Charge transfer with four strictly correlated electrons on 7 sites of a simple cubic lattice

A finite lattice model has four electrons, at most one per site. The sites are A (0,0,0), B (0,1,0), C (4,0,0), D (4,0,1), E (4,1,1), F (5,1,1), G (5,1,2). The Coulomb pair energy 60/r is rounded to w = 60, 42, 35, 24, 15, 15, 14, 12, 12, 11, 11 at squared distances r² = 1, 2, 3, 6, 16, 17, 18, 26, 27, 29, 30. For 0 ≤ x ≤ 0.6 the mean occupations are ρ = A 1 − x, B 1 − x, C 0.5, D 0.5, E 0.4 + x, F 0.4, G 0.2 + x. A plan is a mixture of configurations (lists of occupied sites) with these means, and V(x) is the least mean repulsion of any plan.

The pair energies are
   B  C  D  E  F  G
A 60 15 15 14 12 11
B    15 14 15 12 11
C       60 42 35 24
D          60 42 35
E             60 42
F                60

Lower bounds. For a potential u on the sites, let c be the least of repulsion minus summed u over the 35 configurations. Averaging over a plan gives V(x) ≥ c + Σ u_i ρ_i(x), a line of slope u_E + u_G − u_A − u_B. Each u below is optimal at the stated x, and a configuration that attains c is in brackets.
1. At x = 0, u = (12, 13, 12, 22, 25, 9, 0) has c = 161 − 62 = 99 (ABCE) and Σuρ = 55.6, so V ≥ 154.6.
2. At x = 0.6, u = (0, 0, 64, 93, 118, 115, 89) has c = 148 − 271 = −123 (ACEG) and Σuρ = 189.5 + 207x, so V ≥ 66.5 + 207x.
3. Lines 1 and 2 cross at x ≈ 0.43, where u = (0, 1, 2, 30, 48, 45, 19) has c = 155 − 76 = 79 (ABDF) and Σuρ = 58 + 66x, so V ≥ 137 + 66x.
4. Lines 1 and 3 cross at x ≈ 0.27, where u = (5, 6, 11, 35, 53, 30, 0) has c = 178 − 99 = 79 (ABDE) and Σuρ = 67.2 + 42x, so V ≥ 146.2 + 42x.
5. Lines 1 and 4 cross at x = 0.2, where u = (12, 13, 18, 35, 53, 30, 0) has c = 161 − 96 = 65 (ABCE) and Σuρ = 84.7 + 28x, so V ≥ 149.7 + 28x.
6. Lines 3 and 4 cross at x ≈ 0.38, where u = (1, 2, 3, 31, 49, 26, 0) has c = 178 − 83 = 95 (ABDE) and Σuρ = 50 + 46x, so V ≥ 145 + 46x.
7. Lines 1 and 5 cross at x ≈ 0.18, where u = (12, 13, 12, 29, 32, 9, 0) has c = 161 − 69 = 92 (ABCE) and Σuρ = 61.9 + 7x, so V ≥ 153.9 + 7x.

Upper bounds. At both ends, and wherever the highest line changes, a plan attains it:
x = 0: 0.4 ABCE + 0.4 ABDF + 0.1 ABCG + 0.1 ABDG costs 0.4·161 + 0.4·155 + 0.1·136 + 0.1·146 = 154.6.
Lines 1 and 7, x = 0.7/7 = 0.1: 0.4 ABDF + 0.3 ABCE + 0.1 ABDG + 0.1 ACEG + 0.1 BCEG costs 0.4·155 + 0.3·161 + 0.1·146 + 0.1·148 + 0.1·149 = 154.6.
Lines 7 and 5, x = 4.2/21 = 0.2: 0.4 ABDF + 0.2 ACEG + 0.2 BCEG + 0.1 ABCE + 0.1 ABDE costs 0.4·155 + 0.2·148 + 0.2·149 + 0.1·161 + 0.1·178 = 155.3.
Lines 5 and 4, x = 3.5/14 = 0.25: 0.35 ABDF + 0.25 BCEG + 0.2 ACEG + 0.15 ABDE + 0.05 ACEF costs 0.35·155 + 0.25·149 + 0.2·148 + 0.15·178 + 0.05·178 = 156.7.
Lines 4 and 6, x = 1.2/4 = 0.3: 0.3 ABDF + 0.3 ACEG + 0.2 BCEG + 0.1 ABDE + 0.1 BDEF costs 0.3·155 + 0.3·148 + 0.2·149 + 0.1·178 + 0.1·203 = 158.8.
Lines 6 and 3, x = 8/20 = 0.4: 0.4 ACEG + 0.2 ABDF + 0.2 BDEF + 0.1 BCEG + 0.1 BDEG costs 0.4·148 + 0.2·155 + 0.2·203 + 0.1·149 + 0.1·177 = 163.4.
Lines 3 and 2, x = 70.5/141 = 0.5: 0.5 ACEG + 0.3 BDEF + 0.1 BDEG + 0.1 BDFG costs 0.5·148 + 0.3·203 + 0.1·177 + 0.1·174 = 170.
x = 0.6: 0.3 ACEG + 0.3 BDEG + 0.2 CEFG + 0.1 ADEF + 0.1 BDEF costs 0.3·148 + 0.3·177 + 0.2·263 + 0.1·203 + 0.1·203 = 190.7.
Mixing neighbouring plans attains it in between, so V is exact throughout. Its greatest sag below its end-to-end chord is 15.27, and relative to that the largest gap was 69% with 2 lines, 18% with 3, 4.6% with 4 and 3.4% with 5 or 6.

At a kink two potentials are optimal, so their difference stops a combination of counts n from fluctuating:
x | slope | in every optimal plan
0.1 | 0 → 7 | n(DE) = 1
0.2 | 7 → 28 | 7n(EF) + 2n(CD) = 9
0.25 | 28 → 42 | n(ABC) = 2
0.3 | 42 → 46 | n(G) − n(C) = 0
0.4 | 46 → 66 | n(FG) = 1
0.5 | 66 → 207 | 71n(B) + 70n(A) + 8n(C) + 7n(D) = 78, and also n(AB) = 1
For any bias b between 66 and 207, V(x) − bx is least at x = 0.5.